Three lower bounds compared for a three-term power-law potential in three dimensions

(a) A particle in three dimensions has H = −∇² + V with V = 2r² + r/4 − 4/r (ħ²/2m = 1). E₀ is its lowest energy. Bound E₀ by a solvable potential, by a factorization and by Temple's inequality.
(b) E₀ is its lowest energy with angular momentum ℓ = 1. The rest is as in (a).

Bounds are rounded outwards (lower ones down, upper ones up), and energy variances are rounded up. Gaps, percentages and ratios of misses come from the rounded numbers as printed.

(a) The ground state has no node, so work among radial states. Here ∇²ψ = ψ″ + 2ψ′/r, with weight r².

The Coulomb potential V₀ = −14/(3r) has levels eₙ = −49/(9(n + 1)²). Since
  r(V − V₀ − 31/16) = 2r³ + r²/4 − 31r/16 + 2/3 = 2r(r − 1/2)² + (9/4)(r − 13/24)² + 5/768 ≥ 0
min–max gives E₀ ≥ −49/9 + 31/16 = −505/144.

For real W(r), integrating ‖ψ′ + Wψ‖² by parts gives H = A†A + U, with A = d/dr + W and U = V + div W − W², where div W = W′ + 2W/r (it is enough to treat ψ that vanish near r = 0). As A†A ≥ 0, E₀ ≥ inf U, and a number lies under U if the difference can be written with no negative term. With W = br + a, U = (2 − b²)r² + (1/4 − 2ab)r + 3b − a² + (2a − 4)/r, and inf U is largest near a = 2.00 and b = 0.586. For W = 3r/5 + 2,
  div W = 9/5 + 4/r and W² = 9r²/25 + 12r/5 + 4
  U = 41r²/25 − 43r/20 − 11/5
  U + 35/12 = 41r²/25 − 43r/20 + 43/60 = (129/80)(r − 2/3)² + 11r²/400 ≥ 0
so E₀ ≥ −35/12 > −2.917.

Let E₁ be the next level in this sector. The Coulomb potential V₀ = −8/r has levels eₙ = −16/(n + 1)². Since
  r(V − V₀ − 6) = 2r³ + r²/4 − 6r + 4 = (r − 1)²(2r + 4) + r²/4 ≥ 0
min–max gives E₁ ≥ −4 + 6 = 2. If E₁ ≥ ρ, then (H − E₀)(H − ρ) ≥ 0, so a state of mean energy η < ρ and variance σ² gives Temple's bounds η − σ²/(ρ − η) ≤ E₀ ≤ η.

For ψ = (1 + r)φ with φ = e^(−3r), (H + 3)ψ = (2r³ + 9r²/4 − 23r/4 + 2)φ. Averaging over the normalized φ², ⟨rⁿ⁺¹⟩/⟨rⁿ⟩ = (n + 3)/6, so ⟨r⟩ = 1/2, ⟨r²⟩ = 1/3, ⟨r³⟩ = 5/18, ⟨r⁴⟩ = 5/18, ⟨r⁵⟩ = 35/108 and ⟨r⁶⟩ = 35/81. Then
  ‖ψ‖² = ⟨r² + 2r + 1⟩ = 1/3 + 1 + 1 = 7/3
  (ψ, (H + 3)ψ) = ⟨2r⁴ + 17r³/4 − 7r²/2 − 15r/4 + 2⟩ = 5/9 + 85/72 − 7/6 − 15/8 + 2 = 25/36
  ‖(H + 3)ψ‖² = ⟨4r⁶ + 9r⁵ − 287r⁴/16 − 143r³/8 + 673r²/16 − 23r + 4⟩ = 140/81 + 35/12 − 1435/288 − 715/144 + 673/48 − 23/2 + 4 = 3157/2592
so η = −3 + (25/36)/(7/3) = −227/84 and σ² = (3157/2592)/(7/3) − (25/84)² < 0.434. Thus E₀ ≥ −227/84 − 0.434/(2 + 227/84) > −2.795.

So −2.795 ≤ E₀ ≤ −2.702, a gap of 1.6% of the kinetic energy (5.75). Numerically (uncertified) E₀ ≈ −2.7362. On the same scale the lower bounds −3.507, −2.917 and −2.795 miss it by 13%, 3.1% and 1.0%, and the upper by 0.59%. Here Temple's inequality comes 0.1808/0.0588 ≈ 3.1 times closer than the factorization.

(b) Writing ψ = rYf(r), with Y a spherical harmonic, makes f a radial function in 5 dimensions, with ∇²f = f″ + 4f′/r and weight r⁴.

The isotonic potential V₀ = 49r²/25 − 36/(25r²) has levels eₙ = (7/5)(4n + 19/5). Since
  r²(V − V₀ + 31/12) = r⁴/25 + r³/4 + 31r²/12 − 4r + 36/25 = (r − 2/3)²(r²/25 + 91r/300 + 4787/6300) + (3481/1575)(r − 125/177)² ≥ 0
min–max gives E₀ ≥ 133/25 − 31/12 = 821/300.

For real W(r), integrating ‖f′ + Wf‖² by parts gives H = A†A + U, with A = d/dr + W and U = V + div W − W², where div W = W′ + 4W/r (it is enough to treat f that vanish near r = 0). With W = kr + b + a/r, U = (2 − k²)r² + (1/4 − 2bk)r − 2ak − b² + 5k + (−2ab + 4b − 4)/r + (3a − a²)/r², and inf U is largest near a = 0.0720, b = 0.747 and k = 1.25. For W = 5r/4 + 3/4 + 11/(160r),
  div W = 25/4 + 3/r + 33/(160r²) and W² = 25r²/16 + 15r/8 + 47/64 + 33/(320r) + 121/(25600r²)
  U = 7r²/16 − 13r/8 + 353/64 − 353/(320r) + 5159/(25600r²)
  r²(U − 853/250) = 7r⁴/16 − 13r³/8 + 16829r²/8000 − 353r/320 + 5159/25600 = (r − 1/2)²[(7/16)(r − 19/14)² + 27/123200] + (1/1375)(r − 5/32)² ≥ 0
so E₀ ≥ 853/250 = 3.412.

The isotonic potential V₀ = 49r²/25 − 36/(25r²) has levels eₙ = (7/5)(4n + 19/5). Since
  r²(V − V₀ + 11/4) = r⁴/25 + r³/4 + 11r²/4 − 4r + 36/25 = (r − 2/3)²(r²/25 + 91r/300 + 941/300) + 32r/675 + 31/675 ≥ 0
min–max gives E₁ ≥ 273/25 − 11/4 = 817/100 > 8.

For f = (1 + 2r)φ with φ = e^(−3r), (H − 4)f = (4r³ + 5r²/2 − 103r/4 + 15)φ. Averaging over the normalized φ², ⟨rⁿ⁺¹⟩/⟨rⁿ⟩ = (n + 5)/6, so ⟨r⟩ = 5/6, ⟨r²⟩ = 5/6, ⟨r³⟩ = 35/36, ⟨r⁴⟩ = 35/27, ⟨r⁵⟩ = 35/18 and ⟨r⁶⟩ = 175/54. Then
  ‖f‖² = ⟨4r² + 4r + 1⟩ = 10/3 + 10/3 + 1 = 23/3
  (f, (H − 4)f) = ⟨8r⁴ + 9r³ − 49r² + 17r/4 + 15⟩ = 280/27 + 35/4 − 245/6 + 85/24 + 15 = −685/216
  ‖(H − 4)f‖² = ⟨16r⁶ + 20r⁵ − 799r⁴/4 − 35r³/4 + 11809r²/16 − 1545r/2 + 225⟩ = 1400/27 + 350/9 − 27965/108 − 1225/144 + 59045/96 − 2575/4 + 225 = 5645/288
so η = 4 + (−685/216)/(23/3) = 5939/1656 and σ² = (5645/288)/(23/3) − (685/1656)² < 2.39. Thus E₀ ≥ 5939/1656 − 2.39/(8 − 5939/1656) > 3.044.

So 3.412 ≤ E₀ ≤ 3.587, a gap of 3.6% of the kinetic energy (4.90). Numerically (uncertified) E₀ ≈ 3.4341. On the same scale the lower bounds 2.736, 3.412 and 3.044 miss it by 14%, 0.45% and 8.0%, and the upper by 3.1%. Here the factorization comes 0.3901/0.0221 ≈ 18 times closer than Temple's inequality.